Quantum Max Cut on a graph with 7 vertices and 11 edges

On 7 qubits, hᵢⱼ = (1 − SWAPᵢⱼ)/2 projects on a singlet. Bound the top eigenvalue λ of Σ hᵢⱼ over the 11 edges 1–2, 1–5, 2–3, 2–6, 2–7, 3–4, 3–5, 4–5, 4–7, 5–6, 6–7.

Bounds are rounded outwards (lower ones down, upper ones up). Percentages come from the printed bounds, and the share of λ that the matching achieves is rounded down.

Any state's score bounds λ from below. A maximum cut, {1,3,6,7} | {2,4,5}, misses 4–5, 6–7, and scores 9/2 as a product state. Singlets on the matching 2–7, 3–4, 5–6 leave 1/4 on the other edges, and score 3 + 8/4 = 5.

From above, a star of d edges has Σh ≤ (d+1)/2, so the positive parts of 2⟨h⟩ − 1 form a fractional matching. Its dual, yᵢ + yⱼ ≥ 1 with y = 1/2 on every vertex, gives λ ≤ (11 + 3.5)/2 = 7.25.

Squares of Hermitian operators are nonnegative, and expand by h² = h and {hᵢⱼ, hᵢₖ} = (hᵢⱼ + hᵢₖ − hⱼₖ)/2. Images are under (2 5)(3 6)(4 7).
  (9 − 5(h₁₂ + h₂₃) − 2h₂₆ − h₂₇)² = 81 − 45(h₁₂ + h₂₃) − 21h₂₆ − 11h₂₇ − 12.5h₁₃ − 5(h₁₆ + h₃₆) − 2.5(h₁₇ + h₃₇) − h₆₇, weight 5, 2 images
  (7 − 2h₂₇ − 4(h₄₇ + h₆₇))² = 49 − 16h₂₇ − 28(h₄₇ + h₆₇) − 4(h₂₄ + h₂₆) − 8h₄₆, weight 4, 2 images
  (3 − 2(h₂₆ + h₂₇ + h₆₇))² = 9 − 6(h₂₆ + h₂₇ + h₆₇), weight 18, 2 images
The weighted sum is ≥ 0, with constant 2×5×81 + 2×4×49 + 2×18×9 = 1526. Dropping non-edges, each coefficient of −h should reach 225:
  1–2, 1–5: 5×45 = 225
  2–3, 5–6: 5×45 = 225
  2–6, 3–5: 5×21 + 4×4 + 18×6 = 229
  2–7, 4–5: 5×11 + 4×16 + 18×6 = 227
  3–4, 6–7: 5×1 + 4×28 + 18×6 = 225
  4–7: 2×4×28 = 224, short by 1
Since h ≤ 1, λ ≤ (1526 + 1)/225 < 6.7867.

Diagonalization certifies 6.24670 ≤ λ ≤ 6.24671. Measured from the lower end, the stars are 16% off and these squares 8.6%. At level k of a hierarchy, a semidefinite program finds the best sum of squares of degree-k polynomials in Paulis or swaps:
  Pauli level 1 (12 moments): λ ≤ 8.6169, 38% off
  swap level 1 (69 moments): λ ≤ 6.3016, 0.88% off
  Pauli level 2 (69 moments): λ ≤ 6.2623, 0.25% off
  swap level 2 (125 moments, 0.6 s): λ ≤ 6.24671, <0.001% off

Uncertified ⟨h⟩ at swap level 1 (in brackets, the top eigenstate), for one edge of each symmetry class: 0.68 (0.64) on 1–2, 0.69 (0.71) on 2–3, 0.46 (0.52) on 2–6, 0.38 (0.39) on 2–7, 0.52 (0.41) on 3–4, 0.83 (0.89) on 4–7. The relaxation puts 7.634 on the 21 pairs within {1…7}, where a total spin ≥ 1/2 allows (7 − 1)(7 + 3)/8 = 7.5. That constraint alone gives 6.2794, closing 40% of the gap.

Total spin 7/2 scores 0. For each lower total spin S, the top eigenvalue, and its bound from swap level 1 with ⟨hS²⟩ = S(S+1)⟨h⟩ imposed:
  S = 5/2, irrep [6,1], dimension 7 − 1 = 6: x/2 ≈ 2.956, where x³ − 11x² + 36x − 35 = 0; bound 2.957
  S = 3/2, irrep [5,2], dimension 21 − 7 = 14: 5.101; bound 5.134
  S = 1/2, irrep [4,3], dimension 35 − 21 = 14: 6.247; bound 6.267
Only S = 1/2 has a bound reaching λ.

By the printed squares alone, the matching achieves 5/6.7867 ≥ 73.6% of λ.